The mixture A₂BC in a one-dimensional trap, with contact forces

Two bosons A of mass 3, one particle B of mass 2 and one particle C of mass 6 move in ℝ, each with p²/2m + ½mx² (ħ = ω = 1). A pair at distance r has V = 2δ(r) for AA, V = −δ(r) for AB, V = 2δ(r) for AC and V = −2δ(r) for BC. E is the ground-state energy.

Bounds, including those on the pairs' levels, are rounded outwards (lower ones down, upper ones up). The gap and percentages come from the printed numbers.

The total mass is 6 + 2 + 6 = 14. Post's identity makes H − 1/2 a sum of pair terms ½wp² + ½kr² + V, with k = mm′/14 and w = (m + m′)²/(14mm′). For gδ(r) the lowest level is η√(wk), where 2Γ(¾ − η/2)/Γ(¼ − η/2) = −γ and γ = g/(w³k)^¼.
pair | number | k | w | √(wk) | γ | η | level ≥
AA | 1 | 9/14 | 2/7 | 0.4286 | 5.715 | 1.3189 | 0.5652
AB | 2 | 3/7 | 25/84 | 0.35714 | −3.067246 | −4.67791 | −1.6707
AC | 2 | 9/7 | 9/28 | 0.64286 | 4.3998 | 1.27228 | 0.8178
BC | 1 | 6/7 | 8/21 | 0.57143 | −4.286607 | −9.17396 | −5.2423
So E ≥ 0.5 + 0.5652 − 2 × 1.6707 + 2 × 0.8178 − 5.2423 = −5.8829.

The internal kinetic energy of A₂ can be reshared, since any normalized mix of pᵢ − P/N, pⱼ − P′/N′ and two species' relative momentum is conjugate to r, with P and P′ their total momenta. A share s from N bosons of total mass M gives like pairs w = 4s/M, and n unlike pairs √w = Σ√(s(N − 1)²/Mn) + √((M + M′)²/14MM′n). A gives 0.15 (was 3/7) to AA, 0.74 (was 1/7) to AB and 0.11 (was 3/7) to AC (30 ms to optimize).
pair | w, rounded down | √(wk) | γ | η | level ≥
AA | 0.15 × 2/3 ≥ 0.10000 | 0.2535 | 12.56 | 1.4131 | 0.3582
AB | [√(0.74 × 1/12) + √(4/21)]² ≥ 0.46890 | 0.44828 | −2.181142 | −2.32926 | −1.0442
AC | [√(0.11 × 1/12) + √(1/7)]² ≥ 0.22439 | 0.5371 | 5.761 | 1.3202 | 0.7090
BC | 8/21 ≥ 0.38095 | 0.571427 | −4.28662714 | −9.174050 | −5.2423
Now E ≥ 0.5 + 0.3582 − 2 × 1.0442 + 2 × 0.7090 − 5.2423 = −5.0545.

From above take exp(−½Σar²), with a = −0.0012 for AA, 0.4 for AB, 0.58 for AC and 11 for BC. A pair has ⟨r²⟩ = (1/2)R and ⟨δ⟩ = 1/√(πR), where R is its resistance in a network of conductances a. Modes within A have stiffness −2 × 0.0012 + 1 × 0.4 + 1 × 0.58 = 0.9776. Energies are rounded up.
pair | R | (1/4)a(1/m + 1/m′) | (1/4)kR | ⟨V⟩ | all such pairs
AA | 2/0.9776 ≈ 2.04583 | −0.0002 | 0.3288 | 0.7889 | 1.1175
AB | (1/2)/0.9776 + 1/1.849 ≈ 1.052 | 0.0834 | 0.1128 | −0.5500 | −0.7076
AC | (1/2)/0.9776 + 1/1.90576 ≈ 1.03618 | 0.0725 | 0.3331 | 1.1086 | 3.0284
BC | 1/11.47347 ≈ 0.0871576 | 1.8334 | 0.0187 | −3.8221 | −1.9700
With the centre of mass, E ≤ 1.9683.

So −5.0545 ≤ E ≤ 1.9683. The gap 7.0228 is 89% of the trial state's Σ|⟨V⟩| = 7.93, and resharing closed 11% of Post's. Gaussians of the unrounded widths overshoot the reshared levels by totals of 0.7717 for AA, 1.4368 for AB, 1.5737 for AC and 2.5316 for BC, leaving 0.7090 for the trial state's extra kinetic energy and rounding. Attraction wins, as E is below the free 2.

Changing only AB gives:
V for AB | A's share to AB | Post | reshared | upper
δ(r) | 0.11 | −1.689 | −1.687 | 3.911
−0.5δ(r) | 0.37 | −3.318 | −3.245 | 2.501
−2δ(r) | 0.964 | −15.977 | −11.041 | 0.757